Anticommutators of three-fermion operators for the Hubbard model on the infinite diamond-decorated square lattice

The number of electrons is free. h is the hopping below for each spin, plus U(n↑ − ½)(n↓ − ½) on each site of one cell. Letters name the sites of a cell, subscripts give the cell's coordinates, and H is the sum of h over all translations. Enclose the ground-state energy per cell, e₀, for
  (a) the hopping (−a₀₀†b₀₀ − a₀₀†c₀₀ − b₀₀†a₁₀ − c₀₀†a₁₀ − a₀₀†d₀₀ − a₀₀†f₀₀ − d₀₀†a₀₁ − f₀₀†a₀₁ − 4b₀₀†c₀₀ − 4d₀₀†f₀₀ + h.c.), with U = 16, 8, 8, 8, 8 site by site
  (b) the hopping (−a₀₀†b₀₀ − a₀₀†c₀₀ − b₀₀†a₁₀ − c₀₀†a₁₀ − a₀₀†d₀₀ − a₀₀†f₀₀ − d₀₀†a₀₁ − f₀₀†a₀₁ − 3b₀₀†c₀₀ − 3d₀₀†f₀₀ + h.c.), with U = 32, 8, 8, 8, 8 site by site
  (c) the hopping (−a₀₀†b₀₀ − a₀₀†c₀₀ − b₀₀†a₁₀ − c₀₀†a₁₀ − a₀₀†d₀₀ − a₀₀†f₀₀ − d₀₀†a₀₁ − f₀₀†a₀₁ − 4b₀₀†c₀₀ − 4d₀₀†f₀₀ + h.c.), with U = 32, 24, 24, 24, 24 site by site
  (d) the hopping (−a₀₀†b₀₀ − a₀₀†c₀₀ − b₀₀†a₁₀ − c₀₀†a₁₀ − a₀₀†d₀₀ − a₀₀†f₀₀ − d₀₀†a₀₁ − f₀₀†a₀₁ − 3b₀₀†c₀₀ − 3d₀₀†f₀₀ + h.c.), with U = 32

Bounds are rounded outwards (lower ones down, upper ones up). Percentages come from the rounded numbers as printed.

(a) For the annihilator χ of one site and spin, let ζ = 2n − 1 for the opposite spin there. Let η be (U/8)ζχ plus each neighbour's annihilator times a share of that bond's hopping. Then η†η + ηη† is the number r², the sum of the squared coefficients. With A = rχ + η and B = rχ − η, A†A + BB† = 2r(r + K), where K is the site's shares of the bonds plus half its interaction. So K ≥ −r. Take, for one translate of each site,
  at a₁₁, η = 2ζa₁₁ − (1/2)d₁₀ − (1/2)f₁₀ − (1/2)b₀₁ − (1/2)c₀₁ − (1/2)b₁₁ − (1/2)c₁₁ − (1/2)d₁₁ − (1/2)f₁₁, r² = 4 + 1/4 + 1/4 + 1/4 + 1/4 + 1/4 + 1/4 + 1/4 + 1/4 = 6
  at b₀₀, η = ζb₀₀ − (1/2)a₀₀ − 2c₀₀ − (1/2)a₁₀, r² = 1 + 1/4 + 4 + 1/4 = 11/2
  at c₀₀, η = ζc₀₀ − (1/2)a₀₀ − 2b₀₀ − (1/2)a₁₀, r² = 1 + 1/4 + 4 + 1/4 = 11/2
  at d₀₀, η = ζd₀₀ − (1/2)a₀₀ − 2f₀₀ − (1/2)a₀₁, r² = 1 + 1/4 + 4 + 1/4 = 11/2
  at f₀₀, η = ζf₀₀ − (1/2)a₀₀ − 2d₀₀ − (1/2)a₀₁, r² = 1 + 1/4 + 4 + 1/4 = 11/2
Each bond's two shares add up to its hopping, so H is the sum of the K over sites and spins, and e₀ ≥ −2(√6 + √22/2 + √22/2 + √22/2 + √22/2) = −2√6 − 4√22 ≥ −23.6607.

For an upper bound, use a product of dimers, between which hopping has mean 0. A dimer with hopping t and repulsions U and U′ has the ground-state energy −√(4t² + (U + U′)²/16), and a lone electron has −U/4. Take the dimers b₀₀–c₀₀ and d₀₀–f₀₀ in every cell, and one electron on each remaining site. Then e₀ ≤ −√(64 + 16) − √(64 + 16) − 4 = −4 − 8√5 ≤ −21.8885.

Hence −23.6607 ≤ e₀ ≤ −21.8885, a gap of 18% of the trial energy's depth below the level of separate atoms (at −12).

(b) Take, for one translate of each site,
  at a₁₁, η = 4ζa₁₁ − (1/2)d₁₀ − (1/2)f₁₀ − (1/2)b₀₁ − (1/2)c₀₁ − (1/2)b₁₁ − (1/2)c₁₁ − (1/2)d₁₁ − (1/2)f₁₁, r² = 16 + 1/4 + 1/4 + 1/4 + 1/4 + 1/4 + 1/4 + 1/4 + 1/4 = 18
  at b₀₀, η = ζb₀₀ − (1/2)a₀₀ − (3/2)c₀₀ − (1/2)a₁₀, r² = 1 + 1/4 + 9/4 + 1/4 = 15/4
  at c₀₀, η = ζc₀₀ − (1/2)a₀₀ − (3/2)b₀₀ − (1/2)a₁₀, r² = 1 + 1/4 + 9/4 + 1/4 = 15/4
  at d₀₀, η = ζd₀₀ − (1/2)a₀₀ − (3/2)f₀₀ − (1/2)a₀₁, r² = 1 + 1/4 + 9/4 + 1/4 = 15/4
  at f₀₀, η = ζf₀₀ − (1/2)a₀₀ − (3/2)d₀₀ − (1/2)a₀₁, r² = 1 + 1/4 + 9/4 + 1/4 = 15/4
So e₀ ≥ −2(3√2 + √15/2 + √15/2 + √15/2 + √15/2) = −6√2 − 4√15 ≥ −23.9773.

Take the dimers b₀₀–c₀₀ and d₀₀–f₀₀ in every cell, and one electron on each remaining site. Then e₀ ≤ −√(36 + 16) − √(36 + 16) − 8 = −8 − 4√13 ≤ −22.4222.

Hence −23.9773 ≤ e₀ ≤ −22.4222, a gap of 24% of the trial energy's depth below the level of separate atoms (at −16).

(c) Take, for one translate of each site,
  at a₁₁, η = 4ζa₁₁ − (1/2)d₁₀ − (1/2)f₁₀ − (1/2)b₀₁ − (1/2)c₀₁ − (1/2)b₁₁ − (1/2)c₁₁ − (1/2)d₁₁ − (1/2)f₁₁, r² = 16 + 1/4 + 1/4 + 1/4 + 1/4 + 1/4 + 1/4 + 1/4 + 1/4 = 18
  at b₀₀, η = 3ζb₀₀ − (1/2)a₀₀ − 2c₀₀ − (1/2)a₁₀, r² = 9 + 1/4 + 4 + 1/4 = 27/2
  at c₀₀, η = 3ζc₀₀ − (1/2)a₀₀ − 2b₀₀ − (1/2)a₁₀, r² = 9 + 1/4 + 4 + 1/4 = 27/2
  at d₀₀, η = 3ζd₀₀ − (1/2)a₀₀ − 2f₀₀ − (1/2)a₀₁, r² = 9 + 1/4 + 4 + 1/4 = 27/2
  at f₀₀, η = 3ζf₀₀ − (1/2)a₀₀ − 2d₀₀ − (1/2)a₀₁, r² = 9 + 1/4 + 4 + 1/4 = 27/2
So e₀ ≥ −2(3√2 + 3√6/2 + 3√6/2 + 3√6/2 + 3√6/2) = −6√2 − 12√6 ≥ −37.8792.

Take the dimers b₀₀–c₀₀ and d₀₀–f₀₀ in every cell, and one electron on each remaining site. Then e₀ ≤ −√(64 + 144) − √(64 + 144) − 8 = −8 − 8√13 ≤ −36.8444.

Hence −37.8792 ≤ e₀ ≤ −36.8444, a gap of 21% of the trial energy's depth below the level of separate atoms (at −32).

(d) Take, for one translate of each site,
  at a₁₁, η = 4ζa₁₁ − (1/2)d₁₀ − (1/2)f₁₀ − (1/2)b₀₁ − (1/2)c₀₁ − (1/2)b₁₁ − (1/2)c₁₁ − (1/2)d₁₁ − (1/2)f₁₁, r² = 16 + 1/4 + 1/4 + 1/4 + 1/4 + 1/4 + 1/4 + 1/4 + 1/4 = 18
  at b₀₀, η = 4ζb₀₀ − (1/2)a₀₀ − (3/2)c₀₀ − (1/2)a₁₀, r² = 16 + 1/4 + 9/4 + 1/4 = 75/4
  at c₀₀, η = 4ζc₀₀ − (1/2)a₀₀ − (3/2)b₀₀ − (1/2)a₁₀, r² = 16 + 1/4 + 9/4 + 1/4 = 75/4
  at d₀₀, η = 4ζd₀₀ − (1/2)a₀₀ − (3/2)f₀₀ − (1/2)a₀₁, r² = 16 + 1/4 + 9/4 + 1/4 = 75/4
  at f₀₀, η = 4ζf₀₀ − (1/2)a₀₀ − (3/2)d₀₀ − (1/2)a₀₁, r² = 16 + 1/4 + 9/4 + 1/4 = 75/4
So e₀ ≥ −2(3√2 + 5√3/2 + 5√3/2 + 5√3/2 + 5√3/2) = −6√2 − 20√3 ≥ −43.1263.

Take the dimers b₀₀–c₀₀ and d₀₀–f₀₀ in every cell, and one electron on each remaining site. Then e₀ ≤ −√(36 + 256) − √(36 + 256) − 8 = −8 − 4√73 ≤ −42.1760.

Hence −43.1263 ≤ e₀ ≤ −42.1760, a gap of 44% of the trial energy's depth below the level of separate atoms (at −40).